Conditions for an energy difference from 2-RDM bounds: 10 electrons in 8 orbitals of cyclopentadienone with its O–C2 bond stretched to 1.95 Å

Cyclopentadienone (C₅H₄O, SMILES O=C1C=CC=C1, with its heavy atoms numbered from the left), with its O–C2 bond stretched from 1.20 to 1.95 Å. It lies in the yz plane. Bond lengths in Å: C5–C6 1.33. We keep 10 electrons in 8 atom-centred combinations of RHF/6-31G orbitals, and freeze the other 32. They are 1 = s(O), 2 = p(O→C2), 3 = sp(C2→O), 4 = px(C5), 5 = px(C6), 6 = py(O), 7 = px(O), 8 = px(C2).

H = Σ h_pq E_pq + ½ Σ (pq|rs)(E_pq E_rs − δ_qr E_ps), where E_pq = a_p†a_q + b_p†b_q, and a and b annihilate up and down electrons. Our bounds are for this finite model, defined by these rounded integrals, with h_pq = h_qp, (pq|rs) = (qp|rs) = (rs|pq) and all others zero. Repulsion integrals under 2 were replaced by their mean field. All energies are in millihartree.
h11 = −5634, h22 = −5112, h33 = −3502, h44 = −1813, h55 = −2232, h66 = −4954, h77 = −4955, h88 = −2877, h12 = −241, h13 = −119, h16 = −8, h23 = −55, h26 = −2, h36 = −4, h45 = −150, h47 = −9, h48 = 28, h57 = −8, h58 = −99, h78 = 5
(11|11) = 798, (11|22) = 764, (11|33) = 321, (11|44) = 123, (11|55) = 164, (11|66) = 752, (11|77) = 754, (11|88) = 249, (22|22) = 817, (22|33) = 362, (22|44) = 130, (22|55) = 174, (22|66) = 712, (22|77) = 713, (22|88) = 275, (33|33) = 724, (33|44) = 190, (33|55) = 274, (33|66) = 324, (33|77) = 323, (33|88) = 575, (44|44) = 624, (44|55) = 331, (44|66) = 125, (44|77) = 124, (44|88) = 214, (55|55) = 614, (55|66) = 167, (55|77) = 166, (55|88) = 302, (66|66) = 770, (66|77) = 695, (66|88) = 252, (77|77) = 773, (77|88) = 254, (88|88) = 614
(12|12) = 149, (13|13) = 3, (16|16) = 152, (17|17) = 152, (23|23) = 8, (26|26) = 41, (27|27) = 41, (36|36) = 2, (37|37) = 2, (38|38) = 75, (45|45) = 5, (58|58) = 3, (67|67) = 38
(11|12) = −17, (11|13) = 12, (11|23) = −28, (11|47) = 2, (11|57) = 2, (11|78) = −9, (22|12) = 42, (22|13) = 8, (22|23) = −25, (22|47) = 2, (22|57) = 2, (22|78) = −7, (33|12) = 61, (33|13) = −20, (33|23) = 8, (33|45) = −3, (33|48) = −2, (33|58) = −7, (33|78) = −4, (44|12) = 10, (44|13) = −5, (44|16) = 2, (44|45) = −12, (44|47) = 2, (44|48) = −4, (44|58) = −2, (55|12) = 16, (55|13) = −7, (55|16) = 7, (55|26) = 2, (55|36) = 4, (55|45) = −12, (55|58) = −3, (55|78) = −3, (66|12) = 17, (66|13) = 8, (66|23) = −22, (66|47) = 2, (66|57) = 2, (66|78) = −7, (77|12) = 16, (77|13) = 9, (77|23) = −23, (77|47) = 2, (77|57) = 2, (77|78) = −9, (88|12) = 39, (88|13) = −19, (88|45) = −2, (88|58) = −4, (88|78) = −9
(12|13) = −11, (12|23) = 10, (12|78) = 3, (16|26) = 15, (16|36) = 4, (17|18) = −4, (17|27) = 15, (17|28) = 3, (17|37) = 4, (17|38) = 11, (18|38) = −5, (23|78) = 2, (27|38) = 6, (28|38) = 4, (35|38) = −4, (37|38) = 3

Let Δ be the energy of the lowest doublet with 9 electrons less that of the lowest singlet with 10, which is an ionization energy within these orbitals. The difference of two lower bounds only estimates Δ. A rigorous window takes each lower bound against the other state's upper bound, so its width is the sum of the two gaps. Which conditions narrow it? The variational 2-RDM (two-electron reduced density matrix) lower bound, or bootstrap, is a semidefinite program. Its unknowns are the one- and two-body moments (expectation values), and it minimizes ⟨H⟩ under conditions that the true state meets. The moments that it finds, the minimizer, need not be those of any state. They can be taken real, and averaged over spin rotations and the changes of orbitals' signs that leave H unchanged. For an open shell, averaging over rotations makes the program smaller but the bound weaker. We start with the sum rules ⟨N⟩ = 10, ⟨E_pq N⟩ = 10⟨E_pq⟩ and ⟨S²⟩ = 0 for the singlet, or ⟨N⟩ = 9, ⟨E_pq N⟩ = 9⟨E_pq⟩ and ⟨S²⟩ = ¾ for the doublet, and with ⟨O†O⟩ ≥ 0 for every O that removes two electrons (the P condition), adds two (Q) or moves one (G). At each step we try further conditions, going on to larger ones, up to a limit, if none gains much. We shortlist them by their results, and from that list keep for both states the cheapest that narrows the window at least two thirds as much as the best. Where a cost differs between the states we give the larger.

For orbital 1, say, n1 = E11, m1 = 2 − n1, q1 = n1 − 1, S1 is its spin, and z1, s1 and d1 project on zero, single and double occupation. Numbers are computed in floating point unless they are called proved. Proved bounds are rounded outwards. Unproved energies and gains can be off by 1 in their last digit, as we round them so that they add up. Working uses the printed numbers, an expectation value given without working uses the unrounded moments, and a 0 may be a small number rounded.

The upper bounds come from trial states. Their main configurations are given as the number of electrons in each orbital, with their weights rounded down.
With 10 electrons, the lowest singlet eigenvector is at −24672.729, with 21111211 30.4%, 21111220 11.4%, 20211220 9.7%, 22011211 7.9%, 21102211 6.9%, 21120211 5.9%.
With 9 electrons, the lowest doublet eigenvector is at −24335.209, with 21111120 31.2%, 21102120 14.0%, 21110121 11.6%, 21101121 11.0%, 20211120 6.1%, 22011120 4.0%.
They put Δ at 337.520.

Step 1. P, Q and G leave gaps of 17.239 and 20.472. So the difference of the two lower bounds has an error of −3.233, and the window on Δ has width 37.711.

We look at the singlet. We show a few of the moments, rounded, in units of 10⁻³. We mostly pick ones that differ a lot from the trial state's, or that a test below depends on.
moment | meaning | trial state | minimizer
q5q8 | excess electrons in px(C6) times excess electrons in px(C2) | −61 | −80
S4·S7 | spin correlation of px(C5) and px(O) | −88 | −124
S5·S7 | spin correlation of px(C6) and px(O) | 43 | 59
S5·S8 | spin correlation of px(C6) and px(C2) | −72 | −116
S7·S8 | spin correlation of px(O) and px(C2) | −409 | −373
E85 | an electron from px(C6) to px(C2) | 302 | 340
E83² | a pair from sp(C2→O) to px(C2) | −39 | −59
Against the trial state, the minimizer changes the terms of H that move no electrons by −26.15. Among the others, it saves most on moving an electron from px(C6) to px(C2) (−8.10).

To find the numbered tests, we scan thousands of simple inequalities at the minimizer, and pick a few that it breaks, favouring short ones with a large estimated gain.

(1) An odd number of electrons in px(C5), px(C6) and px(C2) leaves a net spin. With Y = q4 + q5 + q8 and T = S4 + S5 + S8, Y + 2Tz is odd, so its square is at least 1, and averaging over rotations gives 3Y² + 4T² ≥ 3.
⟨Y²⟩ = ⟨3 − s4 − s5 − s8 + 2 q4q5 + 2 q4q8 + 2 q5q8⟩ = 3000 − 707 − 677 − 620 + 2(−267) + 2(20) + 2(−80) = 342
⟨T²⟩ = ⟨¾ s4 + ¾ s5 + ¾ s8 + 2 S4·S5 + 2 S4·S8 + 2 S5·S8⟩ = ¾(707) + ¾(677) + ¾(620) + 2(−461) + 2(48) + 2(−116) = 445
⟨3Y² + 4T² − 3⟩ = 3(342) + 4(445) − 3000 = −194, which is impossible. The trial state gives 2.5.

We look at the doublet.
moment | meaning | trial state | minimizer
m7 | holes in px(O) | 49 | 384
q5 | excess electrons in px(C6) | −12 | −39
s6 | py(O) singly occupied | 1000 | 727
m7n8 | holes in px(O) times electrons in px(C2) | 54 | 267
E87 | an electron from px(O) to px(C2) | 245 | 298
Against the trial state, the minimizer changes the terms of H that move no electrons by −30.64. Among the others, it saves most on moving an electron from px(O) to px(C2) (−5.19), then a pair from sp(C2→O) to px(C2) (−3.16).

(2) X = −q4 − q5, or 2 less the electrons in px(C5) and px(C6), takes integer values, so X² ≥ X.
⟨X⟩ = ⟨−q4 − q5⟩ = −(−307) − (−39) = 346
⟨X²⟩ = ⟨2 − s4 − s5 + 2 q4q5⟩ = 2000 − 611 − 613 + 2(−225) = 326
⟨½X(X − 1)⟩ = ½(326) − ½(346) = −10, which is impossible. The trial state gives 3.8.

(3) An odd number of electrons in px(C5), px(C6), px(O) and px(C2) leaves a net spin. With Y = q4 + q5 − m7 + n8 + 1 and T = S4 + S5 + S7 + S8, Y + 2Tz is odd, so 3Y² + 4T² ≥ 3.
⟨Y²⟩ = ⟨3 + 2 q4 + 2 q5 − m7 + 3 n8 − s4 − s5 + 2 z7 + 2 d8 + 2 q4q5 − 2 q4m7 + 2 q4n8 − 2 q5m7 + 2 q5n8 − 2 m7n8⟩ = 3000 + 2(−307) + 2(−39) − 384 + 3(435) − 611 − 613 + 2(3) + 2(19) + 2(−225) − 2(−130) + 2(−187) − 2(−24) + 2(−174) − 2(267) = 651
⟨T²⟩ = ⟨¾ s4 + ¾ s5 + ¾ s7 + ¾ s8 + 2 S4·S5 + 2 S4·S7 + 2 S4·S8 + 2 S5·S7 + 2 S5·S8 + 2 S7·S8⟩ = ¾(611) + ¾(613) + ¾(377) + ¾(397) + 2(−316) + 2(−2) + 2(−112) + 2(10) + 2(−143) + 2(−92) = 188.5
⟨3Y² + 4T² − 3⟩ = 3(651) + 4(188.5) − 3000 = −293, which is impossible. The trial state gives 74. Mixing in 293/367 ≈ 80% of the trial state would repair it, so alone it can close at most that much of the gap.

Erdahl's T1 condition is ⟨O†O + OO†⟩ ≥ 0 for any sum O of products of three annihilators. The three-body terms cancel. T2 is like T1, but for products of a creator followed by two annihilators. Braces limit O to some orbitals. Three sets in braces give the orbitals for each of O's three factors. Doublet or quartet limits O to that spin. We can ask that a few orbitals have a positive reduced density matrix, with only the electron numbers and spins that the other orbitals can complete. Its higher moments are new unknowns, shared with any other condition on those orbitals.
A condition's cost is its number of Lagrange multipliers: one for an equation or inequality, and r(r + 1)/2 for each spin block with r rows, which makes 6304 for P, Q and G. Its gain is the rise in the bound when we add it and solve again.
To search for good orbitals for a type of condition, we estimate the gains of many choices for one state, solve with up to three of the most promising, and list the best for that state. Other candidates may just take the orbitals of a numbered test. In all we solve with 13 conditions, and list 9.
condition | cost | singlet's gain | doublet's gain | error | width
(1) alone | 1 | 1.002 | 0.000 | −4.235 | 36.709
(3) alone | 1 | 0.000 | 0.173 | −3.060 | 37.538
(2) for every choice of orbitals | 28 | 0.000 | 0.938 | −2.295 | 36.773
(1) for every choice of orbitals | 56 | 1.050 | 0.178 | −4.105 | 36.483
T1 on {3,4}{3,5,8}{2,3,4,5} | 423 | 1.863 | 2.707 | −2.389 | 33.141
density matrix of {2,3,6,7} | 944 | 3.940 | 6.231 | −0.942 | 27.540
quartet T2 on {2,3,5,7,8} | 1275 | 4.102 | 1.491 | −5.844 | 32.118
quartet T2 on {2,3,6,7,8} | 1275 | 2.543 | 2.457 | −3.319 | 32.711
T2 on {2,3,4,5,6,7,8}†{2,3}{3,6} | 1456 | 0.659 | 1.921 | −1.971 | 35.131
We keep the density matrix of {2,3,6,7}, and the gaps become 13.299 and 14.241.

Step 2. The doublet has the larger gap.
moment | meaning | trial state | minimizer
q5 | excess electrons in px(C6) | −12 | −48
q6 | excess electrons in py(O) | 0 | 302
s6 | py(O) singly occupied | 1000 | 697
q3q4 | excess electrons in sp(C2→O) times excess electrons in px(C5) | 13 | 24
E87 | an electron from px(O) to px(C2) | 245 | 302

The negative eigenvalues of the whole T1 matrix, over spin orbitals, add up to −482 in those units, with most weight on products of the orbitals 456 (5%), 458 (5%), 238 (4%) and 578 (4%). Those of T2 add up to −2485, led by 8†38 (2%), 8†78 (2%), 8†28 (2%) and 3†23 (2%).

(4) X = q2 + q3 − q4 − q5 takes integer values, so X² ≥ X.
⟨X⟩ = ⟨q2 + q3 − q4 − q5⟩ = 19 + (−7) − (−317) − (−48) = 377
⟨X²⟩ = ⟨4 − s2 − s3 − s4 − s5 + 2 q2q3 − 2 q2q4 − 2 q2q5 − 2 q3q4 − 2 q3q5 + 2 q4q5⟩ = 4000 − 736 − 731 − 603 − 608 + 2(−256) − 2(−20) − 2(−9) − 2(24) − 2(14) + 2(−220) = 352
⟨½X(X − 1)⟩ = ½(352) − ½(377) = −12.5, which is impossible. The trial state gives 10. So alone it can close at most 12.5/22.5 ≈ 56% of the gap.

T2′ extends T2 by letting each of its two squares add its own single annihilators, on any of the same orbitals, to O.
We solve with 17 conditions, and list 10.
condition | cost | singlet's gain | doublet's gain | error | width
(4) alone | 1 | 0.000 | 0.280 | −0.662 | 27.260
T1 on {4,6}{5,8}{4,5,8} | 115 | 1.453 | 1.562 | −0.833 | 24.525
T1 on {4,5,6,8} | 220 | 1.881 | 1.612 | −1.211 | 24.047
density matrices of {2,3,8}, {4,5,8}, {4,7,8} and {5,7,8} | 420 | 3.421 | 2.757 | −1.606 | 21.362
density matrix of {2,3,4,5} | 944 | 0.442 | 1.455 | +0.071 | 25.643
T2 on {2,4,5,7,8}†{2,3,7}{2,3,7} | 1155 | 1.244 | 0.115 | −2.071 | 26.181
quartet T2 on {2,3,5,7,8} | 1275 | 2.408 | 0.949 | −2.401 | 24.183
T1 on {2,4,8}{3,5,8}{2,3,4,5,7} | 1602 | 4.262 | 3.259 | −1.945 | 20.019
T1 on {1,3,4,5,6,8} | 2695 | 2.031 | 1.786 | −1.187 | 23.723
T2′ on {3,4,5,7,8}†{2,4,8}{3,4,8} | 3868 | 1.800 | 0.699 | −2.043 | 25.041
We keep the density matrices of {2,3,8}, {4,5,8}, {4,7,8} and {5,7,8}, and the gaps become 9.878 and 11.484. The window is narrower, but the two errors cancel less well than before.

Step 3. The doublet has the larger gap. The unit is now 10⁻⁴.
moment | meaning | trial state | minimizer
m7 | holes in px(O) | 489 | 3038
q6 | excess electrons in py(O) | 0 | 2461
s6 | py(O) singly occupied | 10000 | 7528
E87 | an electron from px(O) to px(C2) | 2454 | 2898
E83² | a pair from sp(C2→O) to px(C2) | −170 | −412

We solve with 13 conditions, and list 8.
condition | cost | singlet's gain | doublet's gain | error | width
T1 on {3,4,8}{3,5,8}{2,3,4,7} | 1126 | 0.819 | 0.527 | −1.898 | 20.016
quartet T2 on {2,3,5,7,8} | 1275 | 1.871 | 0.605 | −2.872 | 18.886
density matrices of {2,3,7,8} and {2,5,7,8} | 1888 | 4.105 | 2.676 | −3.035 | 14.581
density matrices of {2,3,7,8} and {3,5,7,8} | 1888 | 3.954 | 2.966 | −2.594 | 14.442
T1 on {2,3,4,5,7,8} | 2695 | 2.962 | 1.570 | −2.998 | 16.830
quartet T2 on {2,3,4,5,7,8} | 4095 | 2.804 | 1.563 | −2.847 | 16.995
T1 on {1,2,3,4,5,7,8} | 6958 | 3.801 | 2.270 | −3.137 | 15.291
quartet T2 on {2,3,4,5,6,8}†{2,4,5,6,7,8}{3,4,5,6,7,8} | 8001 | 2.316 | 1.555 | −2.367 | 17.491
We keep the density matrices of {2,3,7,8} and {3,5,7,8}, and the gaps become 5.924 and 8.518. The window is narrower, but the two errors cancel less well than before.

Step 4. The doublet has the larger gap.
moment | meaning | trial state | minimizer
m7 | holes in px(O) | 489 | 2515
q6 | excess electrons in py(O) | 0 | 1987
s6 | py(O) singly occupied | 10000 | 8005
E31 | an electron from s(O) to sp(C2→O) | 416 | 479
E87 | an electron from px(O) to px(C2) | 2454 | 2762

We solve with 9 conditions, and list 4.
condition | cost | singlet's gain | doublet's gain | error | width
T2 on {1,2,3}†{4,5}{4,5,7,8} | 786 | 0.134 | 0.299 | −2.429 | 14.009
density matrix of {1,2,3,8} | 944 | 1.288 | 1.010 | −2.872 | 12.144
T1 on {3,4,8}{3,4,5,8}{2,3,4,5,6,7} | 2398 | 0.619 | 0.592 | −2.621 | 13.231
T1 on {1,2,3,4,5,7,8} | 6958 | 1.403 | 1.333 | −2.664 | 11.706
We keep the density matrix of {1,2,3,8}, and the gaps become 4.636 and 7.508. The window is narrower, but the two errors cancel less well than before.

Step 5. The doublet has the larger gap.
moment | meaning | trial state | minimizer
m7 | holes in px(O) | 489 | 2359
q6 | excess electrons in py(O) | 0 | 1814
s6 | py(O) singly occupied | 10000 | 8175
E87 | an electron from px(O) to px(C2) | 2454 | 2753
E83² | a pair from sp(C2→O) to px(C2) | −170 | −363

We solve with 8 conditions, and list 4.
condition | cost | singlet's gain | doublet's gain | error | width
density matrices of {1,2,4}, {1,2,5}, {4,5,6} and {4,5,7} | 420 | 0.065 | 0.150 | −2.787 | 11.929
density matrix of {4,5,7,8} | 944 | 1.507 | 1.018 | −3.361 | 9.619
T1 on {1,2,3,4,5,7,8} | 6958 | 1.056 | 0.975 | −2.953 | 10.113
T1 on {4,5,8}{2,3,5,7,8}{1,2,3,4,6,7,8} | 7501 | 0.839 | 0.812 | −2.899 | 10.493
We keep the density matrix of {4,5,7,8}, and the gaps become 3.129 and 6.490. The window is narrower, but the two errors cancel less well than before.

In one more step we find no promising test that differs much from the earlier ones. We solve with 9 conditions, but the one that we would keep narrows the window by only 8%. We stop without it.

For comparison, P, Q and G would leave 8.314 and 11.243 with all of T1 at a cost of 15792, or 3.356 and 3.011 with all of T2′ at a cost of 164856.

For the member of the multiplet with Sz = S, which S₊ annihilates, instead of the average over rotations, P, Q and G alone would cost 18200 and leave an energy gap of 13.732 for the doublet.

For the conditions that we kept, the Lagrange multipliers write H as a constant plus terms with nonnegative expectation values (a sum-of-squares certificate, too long to print). Rounding them and the trial states, checking in exact arithmetic and rounding the result outwards proves −24675.860 ≤ E(singlet) ≤ −24672.729 and −24341.700 ≤ E(doublet) ≤ −24335.209.
So 331.029 ≤ Δ ≤ 340.651.